The band edge of a layered potential

(a) A particle on the line has H = −d²/dx² + V (ħ²/2m = 1). V is periodic, and each period has layers of widths w = (1, 1/2, 1/4) and heights h = (0, 10, 1). Enclose the bottom E₀ of the spectrum.
(b) As in (a), with h = (0, 10, 3).

Bounds are rounded outwards (lower ones down, upper ones up), the free gap is rounded down, and the rank-one test's sum is rounded up. Percentages come from the rounded numbers as printed.

(a) The bottom belongs to a periodic function, and H ≥ V + W′ − W² for any W. The mean of V is μ = (5 + 1/4)/(7/4) = 3, an upper bound. With W′ = μ − V, W passes the interfaces at 0, 3, −1/2, 0 plus a constant, so centring it gives E₀ ≥ 3 − (7/4)² = −1/16 > −0.063, no better than min V.

On one period −d²/dx² ≥ Δ(1 − |1⟩⟨1|), with Δ ≤ 4π²/(Σw)², the free gap, and |1⟩ the normalized constant. By Cauchy–Schwarz, H ≥ E if E < Δ and Σw/(h + Δ − E) ≤ Σw/Δ. Here 64π²/49 > 25/2 = Δ, and E = 11/6 passes the rank-one test: 3/32 + 3/124 + 3/140 ≤ 0.13938 ≤ 7/50. So E₀ ≥ 11/6 > 1.833.

For an upper bound let g be periodic with mean zero and g″ = V − μ, so that ∫Vg = −∫g′². At depth t in each layer, the first-order correction is
  g = 25/224 + 33t/28 − 3t²/2: ∫g′² = 669/784, ∫g² = 2203/35840
  g = −47/224 − 51t/28 + 7t²/2: ∫g′² = 2413/4704, ∫g² = 15469/215040
  g = −55/224 + 47t/28 − t²: ∫g′² = 4849/9408, ∫g² = 1489/430080
In all ∫g′² = 843/448, ∫g² = 2803/20480 and ∫(V − μ)g² = 1119/3584. So 1 + (3/4)g gives E₀ ≤ 3 + (−12645/7168 + 10071/57344)/(7/4 + 25227/327680) < 2.131.

So 1.833 ≤ E₀ ≤ 2.131, a gap of 34% of the depth below V's mean (0.877). Numerically (uncertified) E₀ ≈ 2.1232. On the same scale the lower bounds −0.063 and 1.833 miss it by 249% and 33%, and the upper bounds 3.000 and 2.131 by 100% and 0.89%.

(b) The mean of V is μ = (5 + 3/4)/(7/4) = 23/7, an upper bound. With W′ = μ − V, W passes the interfaces at 0, 23/7, −1/14, 0 plus a constant, so centring it gives E₀ ≥ 23/7 − (47/28)² = 367/784 > 0.468.

Here 64π²/49 > 25/2 = Δ, and E = 17/8 passes the rank-one test: 8/83 + 4/163 + 2/107 ≤ 0.13962 ≤ 7/50. So E₀ ≥ 17/8 = 2.125.

At depth t in each layer, the first-order correction is
  g = 15/224 + 39t/28 − 23t²/14: ∫g′² = 2263/2352, ∫g² = 16749/250880
  g = −41/224 − 53t/28 + 47t²/14: ∫g′² = 331/672, ∫g² = 110347/1505280
  g = −65/224 + 41t/28 − t²/7: ∫g′² = 4801/9408, ∫g² = 5709/1003520
In all ∫g′² = 2641/1344, ∫g² = 62687/430080 and ∫(V − μ)g² = 20413/75264. So 1 + (3/4)g gives E₀ ≤ 23/7 + (−13205/7168 + 61239/401408)/(7/4 + 188061/2293760) < 2.364.

So 2.125 ≤ E₀ ≤ 2.364, a gap of 26% of the depth below V's mean (0.934). Numerically (uncertified) E₀ ≈ 2.3517. On the same scale the lower bounds 0.468 and 2.125 miss it by 202% and 24%, and the upper bounds 3.286 and 2.364 by 100% and 1.3%.